6 to 37 fermions held together by a power-law potential in two dimensions

N identical fermions move in the two-dimensional continuum at zero total momentum, with H = Σpᵢ²/2m + Σv(rᵢⱼ) over all pairs and v(r) = r³. Units are ħ = m = 1. They have two spin states. Bound the bottom E of the spectrum when these hold 3 + 3, 4 + 4, 10 + 10 or 19 + 18 particles.

Bounds are rounded outwards (lower ones down, upper ones up), with each boson energy in the summary rounded up. Gaps come from the printed numbers.

Pairs. At zero total momentum H is the sum over pairs of ap² + v with a = 2/N (Hall–Post), so an even pair is above that operator's lowest even level, and an odd pair above its lowest odd one. Even pairs outnumber odd ones by at most Σ(column − row) over the Young diagram whose columns are the spin populations.
Stars. H is also half the sum, over each choice of a central particle, of the others moving independently around it in ap² + v with a = 1/(N − 1) (Lévy-Leblond). They must fill its levels by Pauli's rule. Let Fₙ be the sum of the lowest n states; labels such as 1p count the levels within a partial wave. A spin state with n particles then contributes [(N − n)Fₙ + nFₙ₋₁]/2.
Upper bounds come from determinants of oscillator orbitals, the lowest being exp(−r²/2s), filled in the order x, y, xx, xy, …. With Q quanta, their internal kinetic energy is (Q + (N − 1))/2s, and their potential energy is a sum of Talmi integrals Iₖ, the means of v in the densities r²ᵏ exp(−r²/2s). As v is convex in r², any tangent α + λr² lies below it, and that solvable problem bounds E from the same side (envelope theory).

N = 3 + 3. At a = 1/3 the even and odd levels are at least 1.131 and 2.477. The diagram gives −3, so at least 9 of the 15 pairs are odd, and E ≥ 6 × 1.131 + 9 × 2.477 ≥ 29.07. At a = 1/5 the lowest states are at or above 0.832 (1s) and 1.823 (1p ×2), so E ≥ 3 F₃ + 3 F₂ = 3 × 4.478 + 3 × 2.655 ≥ 21.39. The determinant has Q = 4 and ⟨H⟩ = 4.5/s + 5I₀ + 8I₁ + 2I₂. At s = 0.224, I₀, I₁, … ≈ 0.3986, 0.9965, 1.744, so ⟨H⟩ ≈ 20.089 + 13.453 and E ≤ 33.55. The tangent at r = 0.937 has α ≈ −0.41133 and λ ≈ 1.4055, so E ≥ 15α + 9√(12λ) ≥ 30.79.

N = 4 + 4. At a = 1/4 the even and odd levels are at least 0.952 and 2.084. The diagram gives −8, so at least 18 of the 28 pairs are odd, and E ≥ 10 × 0.952 + 18 × 2.084 ≥ 47.03. At a = 1/7 the lowest states are at or above 0.680 (1s), 1.490 (1p ×2) and 2.379 (1d ×2), so E ≥ 4 F₄ + 4 F₃ = 4 × 6.039 + 4 × 3.660 ≥ 38.79. The determinant has Q = 8 and ⟨H⟩ = 7.5/s + (489/64)I₀ + (255/16)I₁ − (37/32)I₂ + (63/16)I₃ + (105/64)I₄. At s = 0.191, I₀, I₁, … ≈ 0.3139, 0.7846, 1.373, 2.060, 2.832, so ⟨H⟩ ≈ 39.27 + 26.07 and E ≤ 65.34. The tangent at r = 0.949 has α ≈ −0.42734 and λ ≈ 1.4235, so E ≥ 28α + 15√(16λ) ≥ 59.62.

N = 10 + 10. At a = 1/10 the even and odd levels are at least 0.549 and 1.203. The diagram gives −80, so at least 135 of the 190 pairs are odd, and E ≥ 55 × 0.549 + 135 × 1.203 ≥ 192.6. At a = 1/19 the lowest states are at or above 0.373 (1s), 0.818 (1p ×2), 1.306 (1d ×2), 1.356 (2s), 1.827 (1f ×2) and 1.901 (2p ×2), so E ≥ 10 F₁₀ + 10 F₉ = 10 × 13.433 + 10 × 11.532 ≥ 249.6. The determinant has Q = 40 and ⟨H⟩ ≈ 29.5/s + 3674.39 s^(3/2). At s = 0.123, ⟨H⟩ ≈ 239.84 + 158.50 and E ≤ 398.4. The tangent at r = 0.916 has α ≈ −0.3843 and λ ≈ 1.374, so E ≥ 190α + 59√(40λ) ≥ 364.3.

N = 19 + 18. At a = 2/37 the even and odd levels are at least 0.3798 and 0.8318. The diagram gives −306, so at least 486 of the 666 pairs are odd, and E ≥ 180 × 0.3798 + 486 × 0.8318 ≥ 472.6. At a = 1/36 the lowest states are at or above 0.2547 (1s), 0.5578 (1p ×2), 0.8906 (1d ×2), 0.9246 (2s), 1.2453 (1f ×2), 1.2960 (2p ×2), 1.6176 (1g ×2), 1.6789 (2d ×2), 1.7022 (3s), 2.0047 (1h ×2) and 2.0737 (2f ×2), so E ≥ 9 F₁₉ + 19 F₁₈ + 9 F₁₇ = 9 × 25.6107 + 19 × 23.5370 + 9 × 21.4633 ≥ 870.8. The determinant has Q = 115 and ⟨H⟩ ≈ 75.5/s + 20344 s^(3/2). At s = 0.0906, ⟨H⟩ ≈ 833.33 + 554.79 and E ≤ 1388.2. The tangent at r = 0.914 has α ≈ −0.3818 and λ ≈ 1.371, so E ≥ 666α + 151√(74λ) ≥ 1266.6.

Summary. The first bound puts every pair in the even level. The gap is between the best lower bound and the upper one, relative to the trial state's kinetic energy.
N | no Pauli rule | parity | stars | envelope | upper bound | gap
3 + 3 | 16.96 | 29.07 | 21.39 | 30.79 | 33.55 | 14% (envelope)
4 + 4 | 26.65 | 47.03 | 38.79 | 59.62 | 65.34 | 15% (envelope)
10 + 10 | 104.3 | 192.6 | 249.6 | 364.3 | 398.4 | 14% (envelope)
19 + 18 | 252.9 | 472.6 | 870.8 | 1266.6 | 1388.2 | 15% (envelope)
Subtracting the energy of a Gaussian state of as many bosons proves that antisymmetry costs at least 30.79 − 17.05 = 13.74 for N = 6, 59.62 − 26.78 = 32.84 for N = 8, 364.3 − 104.9 = 259.4 for N = 20 and 1266.6 − 254.1 = 1012.5 for N = 37.